A one-dimensional mixture of two Bose gases and one Fermi gas with contact repulsion

Spinless particles fill an infinite line, with ħ = 1, total density 1 and pair potentials λc δ(x − x′). We bound the ground-state energy per particle, E, at λ = 0.02, 0.1, 1 and 5.

Species | Density | Mass | c with A | c with B | c with C
A (boson) | 0.6 | 1 | 8 | 4 | 3
B (boson) | 0.3 | 2 | 4 | 6 | 4
C (fermion) | 0.1 | 0.5 | 3 | 4 | –

Bounds on E and e(γ) are rounded outwards (lower ones down, upper ones up). Gaps come from the printed numbers.

A Lieb–Liniger gas of density n, inverse mass μ and coupling g has the energy density μn³e(γ)/2, with γ = g/(μn). Here e rises from γ at weak coupling to π²/3, and is enclosed from its integral equation, at the unrounded γ. The lowest state of any symmetry is bosonic, so this is a lower bound for any set of species that share μ and g. Split H into such pieces, where the μ's of those that hold a species add to at most its 1/mass, and the g's of those that hold a pair to at most its λc. The pieces' energies add to a lower bound. Like fermions never meet, so their coupling counts as ∞.

λ | Piece | n | μ | g | γ | e(γ) ≥ | Energy
0.02 | ABC | 1 | 0.3 | 0.06 | 0.200 | 0.16462 | 0.024693
0.02 | AB | 0.9 | 0.11 | 0.02 | 0.202 | 0.16611 | 0.006660
0.02 | BC | 0.4 | 0.046 | 0.02 | 1.09 | 0.68098 | 0.001002
0.02 | A | 0.6 | 0.59 | 0.08 | 0.226 | 0.18368 | 0.011704
0.02 | B | 0.3 | 0.044 | 0.02 | 1.52 | 0.86843 | 0.000516
0.02 | C | 0.1 | 1.654 | ∞ | ∞ | 3.2898 | 0.002721
So E ≥ 0.04729.
0.1 | ABC | 1 | 0.36 | 0.3 | 0.833 | 0.5547 | 0.09985
0.1 | AB | 0.9 | 0.1 | 0.1 | 1.11 | 0.6923 | 0.02523
0.1 | BC | 0.4 | 0.036 | 0.1 | 6.94 | 2.036 | 0.00235
0.1 | A | 0.6 | 0.54 | 0.4 | 1.23 | 0.7489 | 0.04368
0.1 | B | 0.3 | 0.004 | 0.1 | 83.3 | 3.137 | 0.00017
0.1 | C | 0.1 | 1.604 | ∞ | ∞ | 3.289 | 0.00264
So E ≥ 0.1739.
1 | ABC | 1 | 0.4 | 3 | 7.50 | 2.0965 | 0.41930
1 | AB | 0.9 | 0.0977 | 1 | 11.4 | 2.3992 | 0.08544
1 | A | 0.6 | 0.5023 | 4 | 13.3 | 2.4986 | 0.13555
1 | B | 0.3 | 0.0023 | 2 | 2900 | 3.2853 | 0.00010
1 | C | 0.1 | 1.6 | ∞ | ∞ | 3.2898 | 0.00263
So E ≥ 0.643. Unused coupling: BC 1.
5 | ABC | 1 | 0.5 | 12 | 24.0 | 2.806 | 0.702
5 | AC | 0.7 | 0.29 | 3 | 14.8 | 2.563 | 0.127
5 | A | 0.6 | 0.21 | 25 | 198 | 3.224 | 0.073
5 | C | 0.1 | 1.21 | ∞ | ∞ | 3.289 | 0.002
So E ≥ 0.90. Unused coupling: AB 8, BB 18, BC 8.

From above, a group of species shares one Lieb–Liniger wavefunction, with μ averaged over its particles and g over its pairs. Groups that overlap are independent, and add the mean field λc n n′ for each two of their species. Separate domains divide the line; n is then the density inside one, and its energy is weighted by its share.

λ | Group | Domain (share) | n | μ | g | γ | e(γ) ≤ | Energy
0.02 | AB | 1 (1) | 0.9 | 5/6 | 0.12 | 0.160 | 0.1345 | 0.040854
0.02 | C | 1 (1) | 0.1 | 2 | ∞ | ∞ | 3.290 | 0.003290
Mean field adds 0.006000, so E ≤ 0.05015.
0.1 | AB | 1 (1) | 0.9 | 5/6 | 0.6 | 0.800 | 0.5372 | 0.16317
0.1 | C | 1 (1) | 0.1 | 2 | ∞ | ∞ | 3.290 | 0.00329
Mean field adds 0.03000, so E ≤ 0.1965.
1 | A | 1 (0.73) | 60/73 | 1 | 8 | 9.73 | 2.292 | 0.4645
1 | C | 1 (0.73) | 10/73 | 2 | ∞ | ∞ | 3.290 | 0.0062
1 | B | 2 (0.27) | 10/9 | 0.5 | 6 | 10.8 | 2.365 | 0.2190
Mean field adds 0.2466, so E ≤ 0.937.
5 | A | 1 (0.61) | 60/61 | 1 | 40 | 40.7 | 2.990 | 0.868
5 | B | 2 (0.25) | 1.2 | 0.5 | 30 | 50.0 | 3.043 | 0.329
5 | C | 3 (0.14) | 5/7 | 2 | ∞ | ∞ | 3.290 | 0.168
So E ≤ 1.37.

Method | λ = 0.02 | λ = 0.1 | λ = 1 | λ = 5
E ≥, pieces of one species (0.02 s per λ) | 0.02989 | 0.0995 | 0.293 | 0.35
E ≥, pieces of up to two species (0.06 s) | 0.04594 | 0.1677 | 0.599 | 0.80
E ≥, pieces of up to three species (0.07 s) | 0.04729 | 0.1739 | 0.643 | 0.90
E ≤, all independent | 0.05030 | 0.2016 | 1.314 | 5.46
E ≤, one group | 1.56269 | 1.5627 | 1.563 | 1.57
E ≤, all apart | 0.10447 | 0.3205 | 1.040 | 1.37
E ≤, best grouping | 0.05015 | 0.1965 | 0.937 | 1.37
best gap/upper bound | 5.7% | 12% | 31% | 34%